Ising network of seven spins with a uniform cavity mode

With Pauli matrices X, Y, Z, and no cut-off on the quanta, whose energy is the unit,
H = h + a†a + gV(a + a†), g = 0.3,
h = 0.25(X₁ + X₂ + X₃ + X₄ + X₅ + X₆ + X₇) + 0.25(Z₁Z₂ + Z₂Z₃ + Z₃Z₄ + Z₃Z₆ + Z₃Z₇ + Z₄Z₅ + Z₅Z₆ + Z₅Z₇),
V = Z₁ + Z₂ + Z₃ + Z₄ + Z₅ + Z₆ + Z₇.
Enclose the lowest energy E.

Bounds are rounded outwards (lower ones down, upper ones up). Gaps come from the printed numbers.

h has the lowest level −2.460. With |A|² = A†A, dropping |a + gV|² leaves h − 0.09V² ≥ −3.043, where
V² = 7 + 2(Z₁Z₂ + Z₁Z₃ + Z₁Z₄ + Z₁Z₅ + Z₁Z₆ + Z₁Z₇ + Z₂Z₃ + Z₂Z₄ + Z₂Z₅ + Z₂Z₆ + Z₂Z₇ + Z₃Z₄ + Z₃Z₅ + Z₃Z₆ + Z₃Z₇ + Z₄Z₅ + Z₄Z₆ + Z₄Z₇ + Z₅Z₆ + Z₅Z₇ + Z₆Z₇).
The bound ignores the commutators
C = [h, V] = −0.5i(Y₁ + Y₂ + Y₃ + Y₄ + Y₅ + Y₆ + Y₇),
D = [V, C] = −X₁ − X₂ − X₃ − X₄ − X₅ − X₆ − X₇,
C†C = 1.75 + 0.5(Y₁Y₂ + Y₁Y₃ + Y₁Y₄ + Y₁Y₅ + Y₁Y₆ + Y₁Y₇ + Y₂Y₃ + Y₂Y₄ + Y₂Y₅ + Y₂Y₆ + Y₂Y₇ + Y₃Y₄ + Y₃Y₅ + Y₃Y₆ + Y₃Y₇ + Y₄Y₅ + Y₄Y₆ + Y₄Y₇ + Y₅Y₆ + Y₅Y₇ + Y₆Y₇).

Eigenstates have ⟨[H, Va]⟩ = ⟨(C − V)a − gV²⟩ = 0. Adding cg times this and its adjoint turns the square into |a + g(1 − c)V − gcC|², and leaves h − g²[(1 + c²)V² − c(1 − c)D + c²C†C]. Its lowest level, a lower bound on E for any c, is at least −3.037 at c = 0.02, −3.034 at 0.03, −3.030 at 0.05, −3.031 at 0.1 and −3.046 at 0.15 (near the best of eleven values tried, 40 ms in all). For c = 0.05 the operator is
h − 0.090225V² + 0.004275D − 0.000225C†C = −0.63196875 + 0.245725(X₁ + X₂ + X₃ + X₄ + X₅ + X₆ + X₇) − 0.0001125(Y₁Y₂ + Y₁Y₃ + Y₁Y₄ + Y₁Y₅ + Y₁Y₆ + Y₁Y₇ + Y₂Y₃ + Y₂Y₄ + Y₂Y₅ + Y₂Y₆ + Y₂Y₇ + Y₃Y₄ + Y₃Y₅ + Y₃Y₆ + Y₃Y₇ + Y₄Y₅ + Y₄Y₆ + Y₄Y₇ + Y₅Y₆ + Y₅Y₇ + Y₆Y₇) + 0.06955(Z₁Z₂ + Z₂Z₃ + Z₃Z₄ + Z₃Z₆ + Z₃Z₇ + Z₄Z₅ + Z₅Z₆ + Z₅Z₇) − 0.18045(Z₁Z₃ + Z₁Z₄ + Z₁Z₅ + Z₁Z₆ + Z₁Z₇ + Z₂Z₄ + Z₂Z₅ + Z₂Z₆ + Z₂Z₇ + Z₃Z₅ + Z₄Z₆ + Z₄Z₇ + Z₆Z₇).

The adiabatic bound works with the coordinate q = (a + a†)/2 instead. The zero-point energy of an oscillator of frequency κ gives a†a ≥ (1 − κ²)q² − (1 − κ)/2, and what is left can be minimized at each q. The lowest level of h + 0.6qV is concave in q, so it lies above its chords, and its slope is at most 4.2 in size. At q = 0, ±0.4, …, ±2.8 it is at least −2.461, −2.788, −3.377, −4.202, −5.344, −6.774, −8.343, −9.963. With κ = 0.1 the worst piece is 0.376 − 3.575q + 0.99q² − 0.45, at q ≈ 1.806, so E ≥ −3.302. A finer and wider grid gives −3.276 at κ = 0.1, and a coherent state at q = 1.8 gives E ≤ −2.791.

Ritz gives −2.642 with 1 quantum, −2.740 with 2, −2.837 with 4, −2.913 with 8 and −2.9264521 with 16. From below, E ≥ x if every 128×128 pivot Fₙ = h + n − x − (n + 1)g²VFₙ₊₁⁻¹V is positive, where a completed square shows Fₙ ≥ n/2 for large n. With that and Ritz at 27 quanta, E is in [−2.9264550, −2.9264549] (0.3 s). Relative to the shift from h's level (≈ 0.466) the gaps are 25% (square), 22% (commutator) and 75% (adiabatic).

uncertified means | h | V² | D | C†C
lowest level at c = 0 | −1.01 | 22.62 | 4.35 | 0.98
at c = 0.05 | −0.96 | 23.18 | 4.28 | 0.99
Ritz state, with ⟨a†a⟩ ≈ 2.1 | −0.73 | 24.77 | 3.59 | 1.82

As g varies, with the lower bounds on the left:
g | square | commutator (c) | adiabatic (κ) | E | coherent state
0.075 | −2.476 | −2.474 (0.2) | −2.533 (0.9) | [−2.471, −2.470] | −2.460
0.15 | −2.528 | −2.519 (0.2) | −2.649 (0.75) | [−2.506, −2.505] | −2.473
0.225 | −2.646 | −2.626 (0.2) | −2.830 (0.5) | [−2.589, −2.588] | −2.521
0.3 | −3.043 | −3.030 (0.05) | −3.276 (0.1) | [−2.927, −2.926] | −2.791
0.45 | −8.043 | −8.042 (0.01) | −8.520 (0.05) | [−8.024, −8.023] | −8.020
0.6 | −15.699 | −15.699 (0) | −16.190 (0) | [−15.690, −15.689] | −15.685